Anticommuting sets for eight Majorana fermions with seven couplings

The γᵢ are Hermitian, with γᵢγⱼ + γⱼγᵢ = 2δᵢⱼ, and act on 16 states, of both fermion parities. A string is a Hermitian product such as iγ₁γ₂, and squares to 1. Enclose the lowest eigenvalue E₀ of
  (a) H = −iγ₂γ₆ + γ₁γ₂γ₄γ₅ − γ₁γ₂γ₄γ₇ − γ₁γ₂γ₆γ₈ − γ₁γ₃γ₄γ₇ − γ₂γ₄γ₅γ₆ − γ₄γ₅γ₆γ₈
  (b) H = 2iγ₂γ₆ + 3γ₁γ₂γ₄γ₅ − 2γ₁γ₂γ₄γ₇ − 4γ₁γ₂γ₆γ₈ − γ₁γ₃γ₄γ₇ + γ₂γ₄γ₅γ₆ − 4γ₄γ₅γ₆γ₈
  (c) H = 2iγ₂γ₆ + 2γ₁γ₂γ₄γ₅ + 3γ₁γ₂γ₄γ₇ − γ₁γ₂γ₆γ₈ + 3γ₁γ₃γ₄γ₇ − 3γ₂γ₄γ₅γ₆ − 2γ₄γ₅γ₆γ₈

Bounds are rounded outwards (lower ones down, upper ones up). Percentages come from the rounded numbers as printed.

(a) Giving each term its own lowest eigenvalue, E₀ ≥ −7. These terms anticommute:
  iγ₂γ₆ with γ₁γ₂γ₄γ₅, γ₁γ₂γ₄γ₇, γ₄γ₅γ₆γ₈
  γ₁γ₂γ₄γ₅ with γ₁γ₂γ₄γ₇, γ₂γ₄γ₅γ₆
  γ₁γ₂γ₄γ₇ with γ₁γ₃γ₄γ₇, γ₄γ₅γ₆γ₈
  γ₁γ₂γ₆γ₈ with γ₁γ₃γ₄γ₇
  γ₁γ₃γ₄γ₇ with γ₂γ₄γ₅γ₆, γ₄γ₅γ₆γ₈
  γ₂γ₄γ₅γ₆ with γ₄γ₅γ₆γ₈
A sum Σ aP of mutually anticommuting strings squares to Σ a², so it is at least −√(Σ a²). Splitting the terms into such groups,
  γ₁γ₂γ₄γ₅ − iγ₂γ₆ − γ₁γ₂γ₄γ₇ ≥ −√(1 + 1 + 1) = −√3
  −γ₂γ₄γ₅γ₆ − γ₁γ₃γ₄γ₇ − γ₄γ₅γ₆γ₈ ≥ −√(1 + 1 + 1) = −√3
  −γ₁γ₂γ₆γ₈ ≥ −1
and E₀ ≥ −1 − 2√3 ≥ −4.4642.

Putting a = ⟨P⟩ gives Σ⟨P⟩² ≤ 1 on any such set. These inequalities can be added with weights, even where the sets overlap. The weighted sets
  9 × {iγ₂γ₆, γ₁γ₂γ₄γ₅, γ₁γ₂γ₄γ₇}
  6 × {γ₁γ₂γ₆γ₈, γ₁γ₃γ₄γ₇}
  1 × {iγ₂γ₆, γ₁γ₂γ₄γ₇, γ₄γ₅γ₆γ₈}
  8 × {γ₁γ₃γ₄γ₇, γ₂γ₄γ₅γ₆, γ₄γ₅γ₆γ₈}
add up to 10⟨iγ₂γ₆⟩² + 9⟨γ₁γ₂γ₄γ₅⟩² + 10⟨γ₁γ₂γ₄γ₇⟩² + 6⟨γ₁γ₂γ₆γ₈⟩² + 14⟨γ₁γ₃γ₄γ₇⟩² + 8⟨γ₂γ₄γ₅γ₆⟩² + 9⟨γ₄γ₅γ₆γ₈⟩² ≤ 24. By Cauchy–Schwarz, with each squared coupling divided by its coefficient in that sum,
  ⟨H⟩² ≤ 24·(1/10 + 1/9 + 1/10 + 1/6 + 1/14 + 1/8 + 1/9) = 1979/105,
so E₀ ≥ −4.3414.

For an upper bound, start from the uniform mixture with iγ₄γ₅ = iγ₁γ₈ = −1, iγ₂γ₆ = 1. With c = cos θ and s = sin θ, U = exp(iθG/2) has U†PU = cP + i·sPG if P anticommutes with G. Apply U in turn for
  G = iγ₂γ₈, c₁ = 21/29, s₁ = −20/29
  G = γ₁γ₄γ₆γ₇, c₂ = 21/29, s₂ = −20/29
  G = iγ₂γ₃γ₄γ₆γ₇γ₈, c₃ = 24/25, s₃ = 7/25
Only products of the fixed strings have nonzero means in the starting state, so ⟨iγ₂γ₆⟩ = c₁c₂ = 441/841, ⟨γ₁γ₂γ₄γ₅⟩ = s₁ = −20/29, ⟨γ₁γ₂γ₄γ₇⟩ = −c₁s₂c₃ = 2016/4205, ⟨γ₁γ₂γ₆γ₈⟩ = c₃ = 24/25, ⟨γ₁γ₃γ₄γ₇⟩ = s₃ = 7/25, ⟨γ₂γ₄γ₅γ₆⟩ = c₁c₃ = 504/725, ⟨γ₄γ₅γ₆γ₈⟩ = −s₁c₃ = 96/145. This gives ⟨H⟩ = −441/841 − 20/29 − 2016/4205 − 24/25 − 7/25 − 504/725 − 96/145 ≤ −4.2907.

Hence −4.3414 ≤ E₀ ≤ −4.2907, a gap of 1.2% of the trial energy's depth below the spectrum's mean (at 0). Numerically (uncertified) E₀ ≈ −4.3130, so the lower bound has 56% of the slack.

(b) Term by term, E₀ ≥ −17. Grouping the terms,
  3γ₁γ₂γ₄γ₅ + γ₂γ₄γ₅γ₆ ≥ −√(9 + 1) = −√10
  2iγ₂γ₆ − 2γ₁γ₂γ₄γ₇ − 4γ₄γ₅γ₆γ₈ ≥ −√(4 + 4 + 16) = −2√6
  −γ₁γ₃γ₄γ₇ − 4γ₁γ₂γ₆γ₈ ≥ −√(1 + 16) = −√17
and E₀ ≥ −2√6 − √10 − √17 ≥ −12.1844.

The weighted sets
  5 × {iγ₂γ₆, γ₁γ₂γ₄γ₅, γ₁γ₂γ₄γ₇}
  6 × {γ₁γ₂γ₆γ₈, γ₁γ₃γ₄γ₇}
  4 × {iγ₂γ₆, γ₁γ₂γ₄γ₇, γ₄γ₅γ₆γ₈}
  3 × {γ₁γ₃γ₄γ₇, γ₂γ₄γ₅γ₆, γ₄γ₅γ₆γ₈}
add up to 9⟨iγ₂γ₆⟩² + 5⟨γ₁γ₂γ₄γ₅⟩² + 9⟨γ₁γ₂γ₄γ₇⟩² + 6⟨γ₁γ₂γ₆γ₈⟩² + 9⟨γ₁γ₃γ₄γ₇⟩² + 3⟨γ₂γ₄γ₅γ₆⟩² + 7⟨γ₄γ₅γ₆γ₈⟩² ≤ 18. By Cauchy–Schwarz,
  ⟨H⟩² ≤ 18·(4/9 + 9/5 + 4/9 + 16/6 + 1/9 + 1/3 + 16/7) = 5094/35,
so E₀ ≥ −12.0642.

For an upper bound, start from the uniform mixture with iγ₄γ₅ = iγ₂γ₆ = −1, iγ₁γ₈ = 1. Apply U in turn for
  G = iγ₂γ₈, c₁ = 3/5, s₁ = 4/5
  G = γ₁γ₄γ₆γ₇, c₂ = 21/29, s₂ = 20/29
Then ⟨iγ₂γ₆⟩ = −c₁c₂ = −63/145, ⟨γ₁γ₂γ₄γ₅⟩ = −s₁ = −4/5, ⟨γ₁γ₂γ₄γ₇⟩ = c₁s₂ = 12/29, ⟨γ₁γ₂γ₆γ₈⟩ = 1, ⟨γ₁γ₃γ₄γ₇⟩ = 0, ⟨γ₂γ₄γ₅γ₆⟩ = −c₁ = −3/5, ⟨γ₄γ₅γ₆γ₈⟩ = s₁ = 4/5. This gives ⟨H⟩ = 2·(−63/145) + 3·(−4/5) − 2·(12/29) − 4 − 3/5 − 4·(4/5) = −345/29 ≤ −11.8965.

Hence −12.0642 ≤ E₀ ≤ −11.8965, a gap of 1.4% of the trial energy's depth below the spectrum's mean (at 0). Numerically E₀ ≈ −12.0378, so the upper bound has 84% of the slack.

(c) Term by term, E₀ ≥ −16. Grouping the terms,
  2γ₁γ₂γ₄γ₅ + 2iγ₂γ₆ + 3γ₁γ₂γ₄γ₇ ≥ −√(4 + 4 + 9) = −√17
  −3γ₂γ₄γ₅γ₆ + 3γ₁γ₃γ₄γ₇ − 2γ₄γ₅γ₆γ₈ ≥ −√(9 + 9 + 4) = −√22
  −γ₁γ₂γ₆γ₈ ≥ −1
and E₀ ≥ −1 − √17 − √22 ≥ −9.8136.

The weighted sets
  4 × {iγ₂γ₆, γ₁γ₂γ₄γ₅, γ₁γ₂γ₄γ₇}
  1 × {γ₁γ₂γ₆γ₈, γ₁γ₃γ₄γ₇}
  4 × {γ₁γ₃γ₄γ₇, γ₂γ₄γ₅γ₆, γ₄γ₅γ₆γ₈}
add up to 4⟨iγ₂γ₆⟩² + 4⟨γ₁γ₂γ₄γ₅⟩² + 4⟨γ₁γ₂γ₄γ₇⟩² + ⟨γ₁γ₂γ₆γ₈⟩² + 5⟨γ₁γ₃γ₄γ₇⟩² + 4⟨γ₂γ₄γ₅γ₆⟩² + 4⟨γ₄γ₅γ₆γ₈⟩² ≤ 9. By Cauchy–Schwarz,
  ⟨H⟩² ≤ 9·(4/4 + 4/4 + 9/4 + 1 + 9/5 + 9/4 + 4/4) = 927/10,
so E₀ ≥ −9.6281.

For an upper bound, start from the uniform mixture with iγ₄γ₅ = iγ₁γ₈ = 1, iγ₂γ₆ = −1. Apply U in turn for
  G = γ₁γ₄γ₆γ₇, c₁ = 3/5, s₁ = −4/5
  G = iγ₂γ₈, c₂ = 15/17, s₂ = −8/17
  G = iγ₂γ₃γ₄γ₆γ₇γ₈, c₃ = 12/13, s₃ = −5/13
Then ⟨iγ₂γ₆⟩ = −c₁c₂ = −9/17, ⟨γ₁γ₂γ₄γ₅⟩ = s₂ = −8/17, ⟨γ₁γ₂γ₄γ₇⟩ = s₁c₂c₃ = −144/221, ⟨γ₁γ₂γ₆γ₈⟩ = c₃ = 12/13, ⟨γ₁γ₃γ₄γ₇⟩ = s₃ = −5/13, ⟨γ₂γ₄γ₅γ₆⟩ = c₂c₃ = 180/221, ⟨γ₄γ₅γ₆γ₈⟩ = −s₂c₃ = 96/221. This gives ⟨H⟩ = 2·(−9/17) + 2·(−8/17) + 3·(−144/221) − 12/13 + 3·(−5/13) − 3·(180/221) − 2·(96/221) = −2065/221 ≤ −9.3438.

Hence −9.6281 ≤ E₀ ≤ −9.3438, a gap of 3.0% of the trial energy's depth below the spectrum's mean (at 0). Numerically E₀ ≈ −9.4694, so the lower bound has 56% of the slack.